Weighted Anderson clusters for a spin-(½, ½, ½, ½, ½, 1) Heisenberg strip with six sites, one square and one pendant spin per cell

Each cell n ∈ ℤ has spins aₙ, bₙ, cₙ, dₙ, fₙ and gₙ of lengths ½, ½, ½, ½, ½ and 1 (ħ = 1), and

H = Σₙ [aₙ·bₙ + cₙ·dₙ + aₙ·cₙ + bₙ·dₙ + cₙ·fₙ + fₙ·aₙ₊₁ + fₙ·gₙ].

Bound the ground-state energy per cell, e, by sharing each coupling among its copies in a finite cluster, equally and then optimally.

Gaps and percentage ranges come from the printed, rounded bounds, and the ranges are rounded outwards (lower ends down, upper ends up).

If the translates of K add up to H, then e is at least K's lowest level. All bounds are verified and rounded outwards. On the consecutive sites a₁, b₁, c₁, d₁, f₁, g₁, a₂ (written a₁…a₂), equal shares give

K = a₁·b₁ + c₁·d₁ + a₁·c₁ + b₁·d₁ + c₁·f₁ + f₁·a₂ + f₁·g₁.

The sectors of K begin at −2.851 for total spin 0 (9 multiplets), −3.3351 for 1 (19), −2.456 for 2 (15), −0.662 for 3 (6) and 2 for 4 (1). So e ≥ −3.336.

On f₁…a₃, equal shares give

K = a₂·b₂ + c₂·d₂ + a₂·c₂ + b₂·d₂ + c₂·f₂ + (1/2) (f₁·a₂ + f₂·a₃ + f₁·g₁ + f₂·g₂).

The lowest sectors of K begin at −3.2872 for total spin ½ (62 multiplets), −3.264 for 3/2 (83), −2.707 for 5/2 (62) and −1.797 for 7/2 (29). So e ≥ −3.288.

The lowest multiplet has ⟨f₁·a₂⟩ = −0.16 and ⟨f₂·a₃⟩ = −0.38; ⟨f₁·g₁⟩ = −0.97 and ⟨f₂·g₂⟩ = −0.77. To first order, moving part of a positive coupling to a copy with a higher mean raises the level. Optimizing and rounding gives

K = a₂·b₂ + c₂·d₂ + a₂·c₂ + b₂·d₂ + c₂·f₂ + 0.5 f₁·a₂ + 0.5 f₂·a₃ + f₂·g₂.

The lowest sectors of K begin at −3.2445 for total spin ½, −3.2445 for 3/2, −3.2445 for 5/2 and −2.278 for 7/2. So e ≥ −3.245. These shares leave g₁ out altogether. This cluster's −3.242 in the table below uses the shares before rounding.

Matrix-product states of bond dimension χ give e ≤ −2.899 (χ = 2), −3.171 (χ = 4), −3.193 (χ = 8), −3.197 (χ = 16) and −3.198 (χ = 32 to 48). For 12 of the 30 clusters tried, picked by their results, the table has the lower bound with equal shares, that level's total spin, and the bound with optimized shares. A gap is the distance to −3.198 as a fraction of |e| ≈ 3.198.

cluster | spins | states | equal shares | total spin | gap | optimized | gap | time
a₁…a₂ | 7 | 192 | −3.336 | 1 | 4.3% | −3.336 | 4.3% | 0.01 s
f₁…g₂ | 8 | 576 | −3.291 | 0 | 2.9% | −3.291 | 2.9% | 0.02 s
a₁…c₂ | 9 | 768 | −3.299 | 0 | 3.2% | −3.298 | 3.1% | 0.04 s
b₁…d₂ | 9 | 768 | −3.295 | 1 | 3.0% | −3.282 | 2.6% | 0.04 s
c₁…f₂ | 9 | 768 | −3.366 | 1 | 5.3% | −3.244 | 1.4% | 0.04 s
d₁…g₂ | 9 | 1152 | −3.291 | ½ | 2.9% | −3.291 | 2.9% | 0.01 s
f₁…a₃ | 9 | 1152 | −3.288 | ½ | 2.8% | −3.242 | 1.4% | 0.04 s
g₁…b₃ | 9 | 1152 | −3.387 | degenerate | 5.9% | −3.332 | 4.2% | 0.03 s
b₁…f₂ | 10 | 1536 | −3.256 | 3/2 | 1.8% | −3.235 | 1.2% | 0.06 s
a₁…f₂ | 11 | 3072 | −3.300 | 1 | 3.2% | −3.220 | 0.69% | 0.1 s
a₁…g₂ | 12 | 9216 | −3.309 | 0 | 3.5% | −3.220 | 0.69% | 0.3 s
f₁…f₃ | 13 | 18432 | −3.273 | ½ | 2.3% | −3.212 | 0.44% | 1 s

So −3.212 ≤ e ≤ −3.198. The lower bound comes from the row f₁…f₃, whose shares are listed below. The cluster g₁…b₃, which cuts f₁·a₂, f₁·g₁ on the left and a₃·c₃, b₃·d₃ on the right, leaves an optimized gap of 0.134, which is 3.0 times the 0.044 of f₁…a₃, which cuts c₁·f₁ on the left and a₃·b₃, a₃·c₃ on the right. On b₁…f₂ optimizing gains 0.021. With the rest kept equal, reweighting cₙ·dₙ alone recovers 0.6% of the unrounded gain; bₙ·dₙ alone, 17%; cₙ·fₙ alone, 62% (separate gains need not add up).

On f₁…f₃, the rounded shares below, listed from left to right, prove e ≥ −3.212. At the optimum, some state of the lowest level gives all copies of a term one mean. The means are uncertified.

term | copies' means at equal shares | new shares | common mean at the optimum | trial state
aₙ·bₙ | −0.46, −0.44 | 0.36, 0.64 | −0.460 | −0.465
cₙ·dₙ | −0.46, −0.38 | 0.67, 0.33 | −0.460 | −0.465
aₙ·cₙ | −0.44, −0.36 | 0.51, 0.49 | −0.446 | −0.447
bₙ·dₙ | −0.51, −0.52 | 0.51, 0.49 | −0.506 | −0.504
cₙ·fₙ | −0.21, −0.46 | 0.84, 0.16 | −0.220 | −0.206
fₙ·aₙ₊₁ | −0.22, −0.25 | 0.18, 0.82 | −0.219 | −0.206
fₙ·gₙ | −0.95, −0.88 | 0.02, 0.98 | −0.901 | −0.906

The classical energy is −2, so fluctuations deepen it by 59.9 to 60.6%. Linear spin-wave theory gives −3.0239, above [−3.212, −3.198].

With coupling J on fₙ·gₙ, the cluster f₁…a₃ has these rounded best shares. The upper bounds use χ ≤ 16.

J | equal-share bound | shares of fₙ·aₙ₊₁ | fₙ·gₙ | e ≥ | e ≤
0.25 | −2.711 | 0.6, 0.4 | 0, 0.25 | −2.645 | −2.579
0.5 | −2.881 | 0.5, 0.5 | 0, 0.5 | −2.821 | −2.764
1.5 | −3.738 | 0.5, 0.5 | 0.25, 1.25 | −3.705 | −3.661
2 | −4.207 | 0.5, 0.5 | 0.25, 1.75 | −4.181 | −4.138